Two-dimensional OH⁸⁺ at a bond length of 0.3, odd in x: finding a lower bound with a short, complete proof

An electron moves in the xz plane around two fixed nuclei on the z axis: A, of charge 8, at z = −0.15, and B, of charge 1, at z = 0.15. Its distances are a from A and b from B. E is the lowest level that is odd in x. In atomic units, without the constant Coulomb energy between A and B,
  H = −∇²/2 + V, with V = −8/a − 1/b.
A large variational calculation gives E ≈ −16.7717 (computed), and the continuum for this symmetry starts at 0. The task is to prove a lower bound without a basis set.

Use the elliptic coordinates λ = 10(a + b)/3 and μ = 10(a − b)/3, and let p = λ² − μ², so that λ ≥ 1, −1 ≤ μ ≤ 1 and V = 140μ/(3p) − 60λ/p. The lowest state is unique and has no nodes beyond those that its symmetry forces, so it is χ times a function of λ and μ, where χ = x. As ∇²χ = 0, ∇²(χf) = χΔf, where Δf = ∇²f + 2∇χ·∇f/χ. Then
  |∇λ|² = 400(λ² − 1)/(9p), |∇μ|² = 400(1 − μ²)/(9p), ∇λ·∇μ = 0, Δλ = 400λ/(3p), Δμ = −400μ/(3p).

The local energy of φ = χ exp(−S) is
  W = Hφ/φ = V + ΔS/2 − |∇S|²/2.
For any state ψ of this form, integration by parts gives ⟨ψ|H − W|ψ⟩ = ∫|∇ψ − ψ∇φ/φ|²/2 ≥ 0, so E ≥ inf W (Barta's inequality). Here S must be finite inside the region. It may have cusps, but no kink across a line, which would add a delta function to W. To be checked by hand, the proof must be short, so allow at most 15 terms in the numerator of W minus a constant, as one fraction in λ and μ. Limits are for ε → 0⁺. Proved bounds are rounded outwards.

A beam search adds simple terms to S one at a time, within that limit, with constants sized from the variational calculation. At each step it keeps up to three forms of S, judged by their gap to the computed E and the length of the numerator, and in all it tries about 40. The steps below retrace the winning form, and show in hindsight that all but the last fall short of the final bound. Each new term is compared with others that are picked afterwards, from those that do clearly worse, or from the best few of those that are too long for the search.

Start with S = αλ + βμ, for which
  W = −200α²(λ² − 1)/(9p) − 200β²(1 − μ²)/(9p) + 20(10α − 9)λ/(3p) + 20(7 − 10β)μ/(3p).
A search over simple configurations finds a few that bound inf W from above.
  At λ = 1, μ = ε − 1 (at A), εW tends to C₁ = 100α/3 + 100β/3 − 160/3, which must not be negative.
  At λ = 1 + ε, μ = 1 (at B), εW tends to C₂ = 100α/3 − 100β/3 − 20/3, which must not be negative.
  At λ = 3, μ = −1 (on the axis, 0.30 from A), W is W₁ = −200α²/9 + 25α + 25β/3 − 85/3.
So inf W ≤ W₁ + C₁/7 + 11C₂/28 = −200α²/9 + 300α/7 − 270/7 = −1755/98 − 25(28α − 27)²/882. Whatever the coefficients, that is at most −17.9.

Some candidates for a term γf, with all the coefficients optimized (computed):
  f | terms in the numerator | best γ | inf W
  μ²/λ | 13 | −0.067 | −17.26
  1/(2 + μ) | 17 | −0.19 | −17.25
  ln(4 − μ) | 11 | 0.94 | −16.89
  ln(5 + λ² − μ²) | 22 | 0.17 | −17.48
  μ⁴/λ² | 15 | −0.063 | −17.49
  μ⁵ | 11 | no gain (meaning under about 1% of what is left to gain)
The winning form has f = ln(4 − μ), for which Δf = (1200μ/(4 − μ) − 400(1 − μ²)/(4 − μ)²)/(9p), so that S = αλ + βμ + γ ln(4 − μ).
The optimum has α ≈ 0.853, β ≈ 0.952 and γ ≈ 0.942. To leave room to round the coefficients, aim for E ≥ −16.9.

Round the coefficients to fractions one at a time, optimizing the rest again. Repeat with larger denominators, and keep the shortest proof found. With S = 0.852λ + 0.952μ + 0.942 ln(4 − μ),
  p(V + 16.9) = 169λ²/10 − 60λ + 140μ/3 − 169μ²/10
  pΔS/2 = 284λ/5 − 952μ/15 + 314μ/(5(4 − μ)) − 314(1 − μ²)/(15(4 − μ)²)
  p|∇S|²/2 = 10082(λ² − 1)/625 + 200(1 − μ²)(119/125 − 471/(500(4 − μ)))²/9
The variables separate, as p(W + 16.9) = F + G with
  F = 10082/625 − 16λ/5 + 961λ²/1250
  G = −84μ/5 − 169μ²/10 + 314μ/(5(4 − μ)) − 314(1 − μ²)/(15(4 − μ)²) − 200(1 − μ²)(119/125 − 471/(500(4 − μ)))²/9
Numerically, F is lowest near λ = 2.08, at 12.801, and G near μ = −0.53, at −12.771. As p > 0, it is enough to prove F ≥ 12.79 and G ≥ −12.79.
Clearing the denominators of F,
  N = 2500(F − 12.79) = 8353 − 8000λ + 1922λ²
Put λ = 1 + w, with w ≥ 0. Then
  N = 2275 − 4156w + 1922w²
Rounding each coefficient down gives N ≥ 10Q, where
  Q = 227 − 416w + 192w²
    Its terms come closest to cancelling near w = 1.1, so try simple squares, including some that are small there, and choose among them by linear programming:
    = 8(7 − 6w)²/3 + 96(1 − w)² + 1/3
Clearing the denominators of G,
  M = 22500(12.79 + G)(4 − μ)² = 26422 + 30232μ − 60399μ² − 64432μ³ + 72902μ⁴
Put μ = 2v − 1, with 0 ≤ v ≤ 1. Then
  M = 73125 − 667748v + 2281236v² − 2848320v³ + 1166432v⁴ = 10000(2 − 9v + 7v²)² + 8000(1 − v)(2 − 9v + 7v²)² + v(1 − v)²(11625 + 54486v + 389027v²) + 1125 + 627v + 2973v⁵
In the final forms, every term is a product of squares and of factors that are nonnegative in the allowed ranges, so W ≥ −16.9 everywhere, and E ≥ −16.9.